Concavity in a coupling for the three-state quantum Potts model on a pentagon

The bonds ⟨ij⟩ are 1–2, 1–5, 2–3, 3–4, 4–5. Each site has one of three colours. A bond with equal colours has energy J, and each change of one site's colour has amplitude −h. Bound the lowest eigenvalue E(J) over the whole range given, and at its midpoint the ground-state mean O of dH/dJ, which is the number of bonds with equal colours.
  (a) h = 3; −3 ≤ J ≤ 1
  (b) h = 3; −5 ≤ J ≤ −3

Bounds are rounded outwards (lower ones down, upper ones up). Percentages come from the rounded numbers as printed.

(a) No off-diagonal element is positive, so by Perron–Frobenius some ground state is nonnegative and has every symmetry. Up to the site permutations (1 2 3 4 5) and (1 2)(3 5), and renaming the colours, the amplitudes (with their weights) are ψ₁ on AAAAA (3), ψ₂ on AAAAB (30), ψ₃ on AAABB (30), ψ₄ on AAABC (30), ψ₅ on AABAB (30), ψ₆ on AABAC (30), ψ₇ on AABBC (30), ψ₈ on AABCB (30), ψ₉ on ABABC (30). The weight w counts the configurations that share an amplitude. H is symmetric for the squared norm Σ wψ², and ⟨H⟩ = Σ wψ(Hψ)/Σ wψ². On the amplitudes, H acts as
  (Hψ)₁ = 5Jψ₁ − 30ψ₂
  (Hψ)₂ = −3ψ₁ + (−3 + 3J)ψ₂ − 6ψ₃ − 6ψ₄ − 6ψ₅ − 6ψ₆
  (Hψ)₃ = −6ψ₂ + (−6 + 3J)ψ₃ − 6ψ₄ − 3ψ₅ − 6ψ₇ − 3ψ₈
  (Hψ)₄ = −6ψ₂ − 6ψ₃ + 2Jψ₄ − 6ψ₇ − 6ψ₈ − 6ψ₉
  (Hψ)₅ = −6ψ₂ − 3ψ₃ + (−6 + J)ψ₅ − 6ψ₆ − 3ψ₈ − 6ψ₉
  (Hψ)₆ = −6ψ₂ − 6ψ₅ + Jψ₆ − 6ψ₇ − 6ψ₈ − 6ψ₉
  (Hψ)₇ = −6ψ₃ − 6ψ₄ − 6ψ₆ + (−6 + 2J)ψ₇ − 6ψ₈
  (Hψ)₈ = −3ψ₃ − 6ψ₄ − 3ψ₅ − 6ψ₆ − 6ψ₇ + Jψ₈ − 6ψ₉
  (Hψ)₉ = −6ψ₄ − 6ψ₅ − 6ψ₆ − 6ψ₈ − 6ψ₉

For any positive ψ, the lowest level is a weighted average of the entry-by-entry ratios Hψ/ψ, as the overlap of ψ with that nonnegative ground state shows. So the least ratio is a lower bound (Barta). Barta's bound at the two ends:
  at J = −3, ψ = (54, 37, 36, 31, 26, 26, 30, 26, 22) gives Hψ = (−1920, −1320, −1284, −1092, −930, −924, −1074, −918, −786) and E ≥ −179/5 = −35.8
  at J = 1, ψ = (31, 34, 34, 36, 38, 38, 36, 38, 40) gives Hψ = (−865, −969, −966, −1020, −1078, −1078, −1020, −1078, −1140) and E ≥ −57/2 = −28.5
A minimum of linear functions is concave, so in between E lies above the chord through these bounds: E ≥ −30.325 + 1.825J.

The trial state (14, 13, 13, 12, 12, 12, 12, 12, 11) gives
  E ≤ [−16380 − 146250 − 145080 − 131760 − 130680 − 129600 − 131760 − 128520 − 116820 + (2940 + 15210 + 15210 + 8640 + 4320 + 4320 + 8640 + 4320)J]/(588 + 5070 + 5070 + 4320 + 4320 + 4320 + 4320 + 4320 + 3630) = (−1076850 + 63600J)/35958,
so −32.150 ≤ E(−1) ≤ −31.71. The midpoint's ground state is a trial state at both ends, so E(midpoint ± s) ≤ E(midpoint) ± sO. Thus (−28.5 + 31.71)/2 ≤ O ≤ (−31.71 + 35.8)/2, or 1.605 ≤ O ≤ 2.045. Numerically (uncertified) E(−1) ≈ −31.730 and O ≈ 1.794, so the range is 25% of |O|.

(b) Now
  (Hψ)₁ = 5Jψ₁ − 30ψ₂
  (Hψ)₂ = −3ψ₁ + (−3 + 3J)ψ₂ − 6ψ₃ − 6ψ₄ − 6ψ₅ − 6ψ₆
  (Hψ)₃ = −6ψ₂ + (−6 + 3J)ψ₃ − 6ψ₄ − 3ψ₅ − 6ψ₇ − 3ψ₈
  (Hψ)₄ = −6ψ₂ − 6ψ₃ + 2Jψ₄ − 6ψ₇ − 6ψ₈ − 6ψ₉
  (Hψ)₅ = −6ψ₂ − 3ψ₃ + (−6 + J)ψ₅ − 6ψ₆ − 3ψ₈ − 6ψ₉
  (Hψ)₆ = −6ψ₂ − 6ψ₅ + Jψ₆ − 6ψ₇ − 6ψ₈ − 6ψ₉
  (Hψ)₇ = −6ψ₃ − 6ψ₄ − 6ψ₆ + (−6 + 2J)ψ₇ − 6ψ₈
  (Hψ)₈ = −3ψ₃ − 6ψ₄ − 3ψ₅ − 6ψ₆ − 6ψ₇ + Jψ₈ − 6ψ₉
  (Hψ)₉ = −6ψ₄ − 6ψ₅ − 6ψ₆ − 6ψ₈ − 6ψ₉

Barta's bound at the two ends:
  at J = −5, ψ = (57, 29, 26, 20, 16, 16, 19, 15, 12) gives Hψ = (−2295, −1161, −1047, −806, −641, −626, −766, −603, −474) and E ≥ −766/19 ≥ −40.32
  at J = −3, ψ = (54, 37, 36, 31, 26, 26, 30, 26, 22) gives Hψ = (−1920, −1320, −1284, −1092, −930, −924, −1074, −918, −786) and E ≥ −179/5 = −35.8
The chord gives E ≥ −29.02 + 2.26J.

The trial state (14, 8, 8, 6, 5, 5, 6, 5, 4) gives
  E ≤ [−10080 − 50400 − 47520 − 33480 − 25650 − 25200 − 32400 − 24750 − 18000 + (2940 + 5760 + 5760 + 2160 + 750 + 750 + 2160 + 750)J]/(588 + 1920 + 1920 + 1080 + 750 + 750 + 1080 + 750 + 480) = (−267480 + 21030J)/9318,
so −38.060 ≤ E(−4) ≤ −37.73. The ends then give (−35.8 + 37.73) ≤ O ≤ (−37.73 + 40.32), or 1.930 ≤ O ≤ 2.590. Numerically E(−4) ≈ −37.750 and O ≈ 2.243, so the range is 29% of |O|.